Ground state of 6 particles with the inverse-cube repulsion 1/r³ in a 3D harmonic trap

6 identical classical particles move in 3 dimensions, each with the energy U = ρ²/2 at distance ρ from the centre. Each of the 15 pairs adds v = 1/r³, with r the straight-line distance. Enclose the lowest energy E₀ over all configurations.

Bounds are rounded outwards (lower ones down, upper ones up). Gaps come from the printed bounds.

The tangent in r² at r = 1.79 gives v ≥ 0.43589 − 0.081626r² (rounded outwards). As Σ_pairs r² ≤ 6 Σρ², each particle is left with U − 0.489756ρ² ≥ 0, and E₀ ≥ 6.538.

The best of 600 numerical descents (point group Oh), with its particles grouped by ρ, and with distances and energies from the unrounded positions:
particles | ρ | nearest r | ΣU | Σv within
6 | 1.182 | 1.672 | 4.19254 | 2.79503
The total, verified and rounded up, gives E₀ ≤ 6.98757.

Let K(x, x′) = Σ_m K_m(ρ, ρ′) P_m(cos γ), with Legendre polynomials of the angle γ at the centre. If each K_m is a positive semidefinite form in a few functions of ρ, then Σ_ij K, with i = j included, is a sum of squares. Subtracting it and sharing the one-body terms among the pairs gives E₀ ≥ 15 min [v − 2K(x, x′) + W(x) + W(x′)] with W = [U − K(x, x)]/5. With functions adapted to the trial configuration above, a semidefinite program picks K at sampled positions, and the minimum is then bounded rigorously on small cells, and far out by the growth of U. Its dual, the relaxed optimum, is a pair distribution that no configuration need have. The table gives its (uncertified) particle count and mean ρ. Gaps are relative to 6a|v′(a)| = 3.86, with a = 1.67 the median nearest distance.
functions for m = 0, 1, … | relaxed optimum | lower bound | gap | seconds
2 1 | 6 at 1.15 | 6.619 | 9.5% | 4.1
3 2 1 | 6 at 1.18 | 6.98734 | 0.0060% | 4.8

A harmonic costs nothing on a thin shell where its own sum vanishes. On the trial's largest row, the unrounded angles give Σ_ij P_m(cos γ) = 0 for m = 1 to 2. Most of the best kernel's gap of 0.00023 is lost in passing from sampled positions to whole cells.

In all, 6.98734 ≤ E₀ ≤ 6.98757, a gap of 0.0060% against the tangent's 12%.